Weighted cluster bounds for the Kondo lattice model on the honeycomb lattice at n = 1

Spin-½ electrons move on an infinite two-dimensional lattice with sites A and B in each cell. Each site i also has a localized spin ½, labelled i′. Each cell's bonds, with the far end's cell offset in brackets, are A–B, B–A(1,0), B–A(0,1). Each site has three bonds.

  H = −Σ_bonds t T_ij + Σ_sites J_K S_i·S_i′,

with T_ij = Σ_σ (c†_iσ c_jσ + h.c.) and S_i the spin at i. Here t = 1 and J_K = 1.5. There is n = 1 electron per site, and e is the ground-state energy per site. How well do clusters of 2 to 6 sites, and stars, bound e from below?

Bounds are rounded outwards (lower ones down, upper ones up), and levels are rounded down unless marked “about”. Gaps and percentages come from the printed numbers.

Single bonds. Sharing each site's terms equally among its bonds writes H as a sum of two-site operators h.
  3 per cell: h = −T_12 + 0.5(S_1·S_1′ + S_2·S_2′). With N = 0 to 4 electrons the lowest levels are 0, −0.125 − 0.25√21 ≥ −1.2707, −2.0610, −0.125 − 0.25√21 ≥ −1.2707 and 0.
The minima add, so e ≥ 3 × (−2.061)/2 = −3.0915.

Stars. Give each site its own terms and half of each of its bonds. Its neighbours then enter through a single orbital 2, with hopping ½√(Σt²).
  Σt² = 3 × 1², so h = −√0.75 T_12 + 1.5 S_1·S_1′, with lowest levels 0, −0.5625 − 0.0625√273 ≥ −1.5952, −1.9215, −0.5625 − 0.0625√273 ≥ −1.5952 and 0 for N = 0 to 4.
So e ≥ 2 × (−1.9215)/2 = −1.9215.

Upper bounds come from trial states. Uncorrelated sites, filled at random so as to minimize just the on-site terms, have energy −1.125. A Fermi sea among frozen local spins (hardly any net spin) gives e ≤ −1.6310. Separate strips holding 13/15 of the bonds, in matrix-product states of bond dimension 120, give e ≤ −1.6870. A gap is the distance from a lower bound to −1.6870, relative to the energy −1.125 + 1.6870 = 0.5620 gained over the uncorrelated sites.

Anderson's clusters. Averaging a ground state over the lattice's symmetries keeps its energy and gives equivalent terms equal means. All sites are equivalent. So if a cluster operator h has the same total coefficient, for each type of term, as one cell of H, then 2e = ⟨h⟩, which is at least the lowest level λ of h over all sectors of particle number and Sᶻ. Particle–hole symmetry makes a chemical potential unnecessary. A cluster's means refer to the lowest state of h, or to a mixture if there are several. The table gives the lower bound on e when each total is shared equally, and when the shares are optimized. Sites are named by position, so B10 is site B of cell (1,0).
row | sites | shape | bonds | largest sector | equal weights | optimized | gap | seconds
(a) | A00 B00 A01 | path | 2 | 56 | −2.4667 | −2.2652 | 103% | <0.1
(b) | A00 B00 A01 A10 | star | 3 | 346 | −2.2346 | −1.9215 | 42% | 0.2
(c) | A01 B01 A10 B10 A11 | path | 4 | 2252 | −2.3020 | −2.1680 | 86% | 1
(d) | A00 B00 A01 B01 A10 | tree | 4 | 2252 | −2.2510 | −1.9215 | 42% | 2
(e) | B00 A01 B01 A10 B10 A11 | 6-ring | 6 | 15184 | −2.1405 | −2.1405 | 81% | 21
(f) | A01 B01 A02 B10 A11 B11 | tree | 5 | 15184 | −2.1792 | −1.9173 | 41% | 46
With equal weights (c) and (d) each lose to some smaller cluster. Optimized, (b) with 4 sites beats every equal-weight row. At equal size, optimized (f) beats (e) despite having fewer bonds.

Number the sites as listed, from 1. Row (a) has bonds 12 23. Its optimized weights round to
  h = −3(T_12 + T_23)/2 + 3 S_2·S_2′.
With 0, 1, 2, … electrons the lowest levels are about 0.00, −3.53, −4.530, −4.530, −4.530, −3.53, 0.00. The proved minimum gives e ≥ −4.5303/2 ≥ −2.2652.

Row (b) has bonds 12 23 24. In its certificate, h is the sum over rows of the coefficient times the average of the operators.
operators | equal share | mean at equal shares (uncertified) | optimized coefficient, rounded
S_i·S_i′, total 3:
  S_1·S_1′, S_3·S_3′, S_4·S_4′ | 3/4 | −0.49 | 0
  S_2·S_2′ | 1/4 | −0.13 | 3
The terms that leave no choice add −3(T_12 + T_23 + T_24)/3.
The levels are about 0.00, −3.19, −3.843, −3.843, −3.843, −3.843, −3.843, −3.19, 0.00. The proved minimum gives e ≥ −3.8430/2 = −1.9215. Equal weights let ⟨S_2·S_2′⟩ exceed ⟨S_1·S_1′⟩ by 0.36, and the optimum brings both to about −0.30.

Reweighting (b) gains 0.3131, or 57% of its gap at equal weights.

The gap 0.2345 of (b) splits among the terms of H by the difference of their uncertified means:
term | coefficient per site | mean in the bound | in the best trial state | part of the gap
T_ij | −1.5 | 0.9820 | 0.6973 | 0.4271
S_i·S_i′ | 1.5 | −0.2990 | −0.4274 | −0.1926

Result: −1.9173 ≤ e ≤ −1.6870, a gap of 41%. The lower bound comes from row (f), by a separate certificate that is not shown. The best mean-field energy found, −1.6310, is too high by 0.0560 to 0.2863.